Casimir inequalities for the spin-(1, ½, 5/2) Heisenberg triangular tube

Each cell n ∈ ℤ has spins aₙ, bₙ and cₙ of lengths 1, ½ and 5/2 (ħ = 1), and

H = Σₙ [−2 (aₙ·aₙ₊₁ + bₙ·bₙ₊₁ + cₙ·cₙ₊₁) + 3 (aₙ·bₙ + bₙ·cₙ + aₙ·cₙ)].

Bound the ground-state energy per cell, e, in exact rationals by adding angular momenta.

Bounds and percentage ranges are rounded outwards (lower ends down, upper ends up). The gap and percentages come from the printed bounds.

Averaged over n, let x = ⟨aₙ·aₙ₊₁⟩, y = ⟨bₙ·bₙ₊₁⟩, z = ⟨cₙ·cₙ₊₁⟩, u = ⟨aₙ·bₙ⟩, v = ⟨bₙ·cₙ⟩ and w = ⟨aₙ·cₙ⟩, so that e = −2x − 2y − 2z + 3u + 3v + 3w. A block here is two groups of spins, with one coupling inside each and one between them. The pairs in a group of total length A add up to [A(A + 1) − Σs(s + 1)]/2, and groups of lengths A ≥ B have a scalar product in [−B(A + 1), AB]. A block's lowest level is a linear inequality on the means, and a linear program combines these.

Single bonds give x ≤ 1, y ≤ 1/4, z ≤ 25/4, u ≥ −1, v ≥ −7/4 and w ≥ −7/2, so e ≥ −2 − 1/2 − 25/2 − 3 − 21/4 − 21/2 = −135/4 = −33.75.

Blocks of three spins:
- (a₁ + b₁ + c₁)² ≥ 2 (spin 1 or more) puts its three pairs' sum at or above (2 − 2 − 3/4 − 35/4)/2, so u + v + w ≥ −19/4 (the last optimum had −25/4).
Then e = −2x − 2y − 2z + 3(u + v + w) ≥ −2 − 1/2 − 25/2 − 57/4 = −117/4 = −29.25. An optimal point is x = 1, y = 1/4, z = 25/4, u = 1/2, v = −7/4, w = −7/2. Such blocks of four, five or six gain nothing in x, y, z, u, v and w alone.

All two-group blocks of up to six among seven consecutive spins (ordered a₁, b₁, c₁, a₂, …), with 15 unknowns, stay at −117/4.

From above, take products of blocks in which two groups at full length are coupled to their least total spin. The projection theorem gives the moments, and a bond between blocks has their product. Periods of 1, 2 and 3 cells were searched.
- Single spins, repeated every cell: point a₁, b₁ up and c₁ down. Then x = 1, y = 1/4, z = 25/4, u = 1/2, v = −5/4 and w = −5/2, so e ≤ −99/4 = −24.75.
- Pairs: nothing lower was found.
- Up to four spins, repeated every two cells: couple c₁ + c₂ (spin 5) with b₁ + b₂ (spin 1) to total spin 4, pointing down, so that, for example, ⟨b₁·c₁⟩ = −3/2, ⟨cᶻ₁⟩ = −12/5 and ⟨bᶻ₁⟩ = 2/5; point a₁, a₂ up. Then x = 1, y = (1/4 + 4/25)/2 = 41/200, z = (25/4 + 144/25)/2 = 1201/200, u = 2/5, v = −3/2 and w = −12/5, so e ≤ −623/25 = −24.92.

Numerically, locally translation-invariant density matrices on 7 spins certify e ≥ −27.106 (3 s for the best cluster tried), and a matrix-product state of bond dimension 32 certifies e ≤ −26.805 (2 s). The gap between the rational bounds −117/4 and −623/25 is 4.33, about 16% of |e| ≈ 26.805. By the numerical bounds, the rational lower bound's own error is 49 to 57% of that gap.

The matrix-product state has x = 0.923, y = 0.227, z = 5.938, u = 0.500, v = −1.584 and w = −3.126 (uncertified). Its excess over −117/4 is the sum of each inequality's slack times its multiplier:

inequality | slack | multiplier | product
x ≤ 1 | 0.077 | 2 | 0.154
y ≤ 1/4 | 0.023 | 2 | 0.046
z ≤ 25/4 | 0.312 | 2 | 0.624
u + v + w ≥ −19/4 | 0.540 | 3 | 1.620

These products, from the rounded means, add up to 2.444.